The lowest band of a two-dimensional electron in a reversing magnetic field

H = −∂²/∂x² + (−i∂/∂y − A(x))² + V(x) acts in the continuum plane. The field B = A′ is −1 for x < 0, 2 for 0 < x < 2 and 1 for x > 2, and A(0) = 0. V is −0.5 for 0 < x < 2, and otherwise 0. Enclose E, the bottom of the spectrum.

Bounds are rounded outwards (lower ones down, upper ones up), and the least values of G and the parabolas' minima are rounded down. Gaps come from the printed numbers.

Here A = −x, 2x and x + 2 in turn. For ψ = e^(iky)f(x), the potential for f is (A − k)² + V, with lowest level E(k). The commutator of the two velocities gives H ≥ B + V ≥ −1. Keeping some kinetic energy, H ≥ −0.99∂²/∂x² + 0.1B + V, a potential with steps −0.1, −0.3 and 0.1 whose spectrum starts above −0.104.

From above, take f = 6 − x − x² on −3 < x < 2, and 0 elsewhere.
x | ∫f² | ∫f′² | ∫Af² | ∫A²f²
−3 to 0 | 711/10 | 21 | 1431/20 | 3564/35
0 to 2 | 496/15 | 62/3 | 584/15 | 7232/105
The best k is ⟨A⟩ ≈ 1.06064, with energy 0.4000 + 1.6388 − 1.1250 − 0.1587 (the last from V), so E ≤ 0.756.

At k = 0.9, for any continuous F, expanding ∫(f′ + Ff)² ≥ 0 bounds E(k) by the least of G = F′ − F² + (A − 0.9)² + V.
x | F | G | least
below −2 | 0.54 + 0.9x | 1.4184 + 0.828x + 0.19x² | 0.516
−2 to −1.75 | 0.5 + 0.88x | 1.44 + 0.92x + 0.2256x² | 0.502
−1.75 to −1.5 | 0.5 + 0.88x | 1.44 + 0.92x + 0.2256x² | 0.520
−1.5 to −1.25 | 0.44 + 0.84x | 1.4564 + 1.0608x + 0.2944x² | 0.527
−1.25 to −1 | 0.34 + 0.76x | 1.4544 + 1.2832x + 0.4224x² | 0.510
−1 to −0.75 | 0.26 + 0.68x | 1.4224 + 1.4464x + 0.5376x² | 0.513
−0.75 to −0.5 | 0.17 + 0.56x | 1.3411 + 1.6096x + 0.6864x² | 0.520
−0.5 to −0.25 | 0.07 + 0.36x | 1.1651 + 1.7496x + 0.8704x² | 0.507
−0.25 to 0 | 0.08x | 0.89 + 1.8x + 0.9936x² | 0.502
0 to 0.25 | 0.92x | 1.23 − 3.6x + 3.1536x² | 0.527
0.25 to 0.5 | −0.1 + 1.32x | 1.62 − 3.336x + 2.2576x² | 0.516
0.5 to 0.75 | −0.22 + 1.56x | 1.8216 − 2.9136x + 1.5664x² | 0.517
0.75 to 1 | −0.28 + 1.64x | 1.8716 − 2.6816x + 1.3104x² | 0.500
1 to 1.25 | −0.32 + 1.68x | 1.8876 − 2.5248x + 1.1776x² | 0.534
1.25 to 1.5 | −0.27 + 1.64x | 1.8771 − 2.7144x + 1.3104x² | 0.531
1.5 to 1.75 | 0.09 + 1.4x | 1.7019 − 3.852x + 2.04x² | 0.513
1.75 to 2 | 1.28 + 0.72x | −0.6084 − 5.4432x + 3.4816x² | 0.528
above 2 | 0.72 + x | 1.6916 + 0.76x | 3.211
So E(0.9) ≥ 0.500, against an uncertified estimate of 0.636.

Outside −2.5 ≤ k ≤ 6.5, |A − k| ≥ 2.5 for 0 ≤ x ≤ 2. Any zero of A − k then has 2.5 magnetic lengths of uniform field on each side. Cut out with Neumann ends, that oscillator starts above 0.98|B|, and the potential is higher everywhere else, so E(k) ≥ 0.98. In between, E(k) − k² is a minimum of functions linear in k, so it's concave and lies above its chords. Fine step potentials bound E(k) at each node:
k | E(k) ≥ | parabola below E back to the last node (rounded) | its minimum
−2.5 | 10.088 | – | –
0.3 | 0.871 | k² − 1.0918k + 1.1085 | 0.871 at 0.3
0.8 | 0.641 | k² − 1.5600k + 1.2490 | 0.640 at 0.78
0.9 | 0.635 | k² − 1.7600k + 1.4090 | 0.634 at 0.88
1 | 0.641 | k² − 1.8400k + 1.4810 | 0.634 at 0.92
1.3 | 0.714 | k² − 2.0567k + 1.6977 | 0.640 at 1.03
1.9 | 0.936 | k² − 2.8300k + 2.7030 | 0.700 at 1.42
3 | 0.999 | k² − 4.8427k + 6.5272 | 0.664 at 2.42
3.8 | 0.999 | k² − 6.8000k + 12.3990 | 0.839 at 3.40
4.7 | 0.999 | k² − 8.5000k + 18.8590 | 0.796 at 4.25
5.6 | 0.999 | k² − 10.3000k + 27.3190 | 0.796 at 5.15
6.5 | 0.999 | k² − 12.1000k + 37.3990 | 0.796 at 6.05
The weakest stretch, 0.8 to 0.9, gives E ≥ 0.634.

Finite elements at k = 0.898 give E ≤ 0.63583. Adding nodes where the bound is weakest, with each E(k) bounded to five places:
nodes | weakest k | lower | gap/max abs(B) | seconds
2 | 2.50 | −15 | 7.8 | 0.8
4 | 4.75 | −2.1 | 1.4 | 1
7 | 3.85 | 0.27 | 0.18 | 2
11 | 0.90 | 0.6314 | 0.0022 | 3
14 | 0.89 | 0.63569 | 7.0e-5 | 4
With 14 nodes, the parabolas stay above the unrounded upper bound outside [0.88, 0.92], so any minimizing k lies there.

At k = 0.898, ⟨x⟩ ≈ −0.38, ⟨(A − k)²⟩ ≈ 0.404 and E″ ≈ 1.1, and the regions hold 0.65560, 0.34419 and 2.1e-4 of the state (uncertified). The band dips at least 0.364 below the bulk Landau level 1.